A donor in a parabolic well and a perpendicular magnetic field

The confinement has ω_z = 2, and B = 3 lies along z. In effective atomic units and without spin, H = ½(p + A)² + 2z² − 1/r, with A = (−1.5y, 1.5x, 0). Enclose E, the lowest level with L_z = m = −2 and even parity under z → −z, in the 3D continuum.

Bounds, including intermediate ones, are rounded outwards (lower ones down, upper ones up), and each ε up to which W ≥ 0 is proved is rounded down. Gaps and percentages come from the printed numbers.

In this sector H = H₀ − 1/r with H₀ = ½p² + 1.125ρ² + 2z² − 3, where ρ² = x² + y². Its transverse frequency is 1.5. Its spectrum in the sector starts at E₀ = 3·1.5 + 0.5·2 − 3 = 2.5.

Dropping the harmonic terms leaves the Coulomb level n = 3, so E ≥ −1/18 − 3. By the diamagnetic inequality, 0.235(p + A)² − 1/r ≥ −0.5/0.47. The rest of H is at least 1.5230, so E ≥ 0.4591. The tangent 1.125ρ² ≥ 2.923 − 1.89875/ρ² turns |m| = 2 into 0.45 and n into 1.45, so dropping the well in z, E ≥ −0.3149. Giving 0.065p² to the attraction puts its level n = 3 at −(1/18)/0.13. Then H₀ − 0.065p² starts at 5.5·√0.87 − 3 ≥ 2.1300. Together, E ≥ 1.7026. From above, the trial function r² e^(−λr) with nℓ = 3d has ⟨H⟩ = 0.5λ² − (1/3)λ − 3 + 17.5/λ², and λ = 2.5 gives E ≤ 2.0917.

To prove E ≥ ε, show that H − ε has no negative eigenvalue. For a share t of the kinetic energy, write H − ε = [t(p² + λ²)/2 − 1/r] + W. The bracket is diagonal in the Sturmians, which are Coulomb functions with the common exponent λ and ⟨1/r⟩ = 1. Its entries are tλn − 1, with n = radial nodes + ℓ + 1, so only the first few are negative. If W ≥ 0, then W ≥ WP(PWP)⁻¹PW for any projector P (Aronszajn), and with P on a few Sturmians that leaves a finite matrix. For one function φ, with w = ⟨s, Wφ⟩ on each Sturmian s, the determinant changes sign, so that one negative eigenvalue is lifted, if ⟨φ, Wφ⟩ + Σw²/(tλn − 1) < 0. Sturmians left out of a table have w = 0.

Take t = 0.1053, λ = 3 and ε = 1.7285. Then H₀ − 0.05265p² starts at 5.5·√0.8947 − 3 ≥ 2.20237. That is at least ε + tλ²/2 = 2.20235, so W ≥ 0. For the single Sturmian φ with nℓ = 3d,
  Wφ = [8.0523/r − 9.2285 + 1.125ρ² + 2z²]φ.
The table has each operator's element between s and φ at λ = 1. By scaling, w is their sum with the weights −9.2285/3 ≈ −3.0762, 1.125/3³ ≈ 0.041667 and 2/3³ ≈ 0.074074, plus 8.0523 for s = φ.
s (nℓ) | overlap | ρ² | z² | w | tλn − 1 | w²/(tλn − 1)
3d | 3 | 36 | 6 | 0.7682 | −0.0523 | −11.28
4d | −√6/2 | −18√6 | −3√6 | 1.386 | 0.2636 | 7.288
5d | 0 | 36√21/7 | 6√21/7 | 1.273 | 0.5795 | 2.796
5g | 0 | −30√7/7 | 30√7/7 | 0.3675 | 0.5795 | 0.2331
6d | 0 | −9√14/7 | −3√14/14 | −0.2598 | 0.8954 | 0.07538
6g | 0 | 3√70/7 | −3√70/7 | −0.1162 | 0.8954 | 0.01508
The last column and ⟨φ, Wφ⟩ = 0.7682 add up to −0.10 < 0. That lifts the bracket's only negative entry, so E ≥ 1.7285.

Now P takes all Sturmians with n ≤ N. The upper bound is Rayleigh–Ritz's in the same shells, with its own λ, and both are checked in interval arithmetic.
N | functions | λ | t | lower | upper | gap/binding | seconds, given λ
3 | 1 | 2.9 | 0.1096 | 1.728 | 2.10 | 0.48 | 0.01
4 | 2 | 4 | 0.07134 | 1.729 | 1.85 | 0.16 | 0.01
5 | 4 | 3 | 0.1048 | 1.7322 | 1.771 | 0.051 | 0.02
7 | 9 | 3 | 0.1048 | 1.73222 | 1.7356 | 0.0044 | 0.02
9 | 16 | 4 | 0.07104 | 1.732721 | 1.73304 | 4.2e-4 | 0.02
12 | 30 | 6 | 0.03693 | 1.732747 | 1.7328055 | 7.6e-5 | 0.03
16 | 56 | 6 | 0.03692 | 1.73280220 | 1.73280244 | 3.1e-7 | 0.03
The binding energy obeys 0.76719756 ≤ E₀ − E ≤ 0.76719780, and relative gaps use its lower end. The earlier lower bounds fall short of the best upper one by 624% (free atom), 166% (diamagnetic inequality), 267% (tangent), 3.9% (shared kinetic energy) and 0.56% (one-function projection). For a host like InP (mass 0.08, permittivity 12.5) the energy unit is 13.9 meV, so this level lies about 10.7 meV below E₀ at 28.9 T.

Keeping only the lowest angular momenta, at N = 12 and the same λ, with t searched afresh:
max ℓ | its weight in ψ at N = 16 (uncertified) | lower | upper
2 | 0.9928 | 1.7310 | 1.762
4 | 0.0071 | 1.732747 | 1.73322
6 | 5.3e-5 | 1.732747 | 1.7328097
8 | 3.8e-7 | 1.732747 | 1.7328055

At N = 12 and λ = 6, a small t leaves more Sturmians with tλn < 1, and a large t makes W ≥ 0 fail sooner:
t | 1/(tλ) | W ≥ 0 is proved up to ε = | lower
0.004 | 41.7 | 2.4169 | none found
0.009 | 18.5 | 2.3131 | none found
0.02 | 8.33 | 2.0847 | 1.73238
0.03693 | 4.51 | 1.732747 | 1.732747
0.073 | 2.28 | 0.9814 | 0.981

The best Ritz function's moments (uncertified), with the first trial's in brackets, are ⟨1/r⟩ ≈ 0.784 (0.833), ⟨ρ²⟩ ≈ 1.85 (1.92) and ⟨z²⟩ ≈ 0.238 (0.320).

Other levels, bounded the same way:
sector | level | lower | upper | level − E ≥ | ≤
m = 0, even in z | 1 | 0.86656 | 0.86657 | −0.86625 | −0.86623
m = 0, odd in z | 1 | 3.45939 | 3.45941 | 1.72658 | 1.72661
m = −1, even in z | 1 | 1.51481 | 1.51482 | −0.21800 | −0.21798

The sector's lowest level of H + gρ² is concave in g, and its slope is the mean ⟨ρ²⟩. So the chords between lower bounds at ±g and E ≤ 1.73280244 enclose that mean.
g | lower at g | lower at −g | mean ≥ | ≤
0.3 | 2.25770595 | 1.13585707 | 1.74 | 1.99
0.03 | 1.78807492 | 1.67682443 | 1.842 | 1.866
0.003 | 1.73836074 | 1.72723659 | 1.8527 | 1.8553
The magnetic moment is −dE/dB = 1 − 0.75⟨ρ²⟩, so it lies between −0.3915 and −0.3895.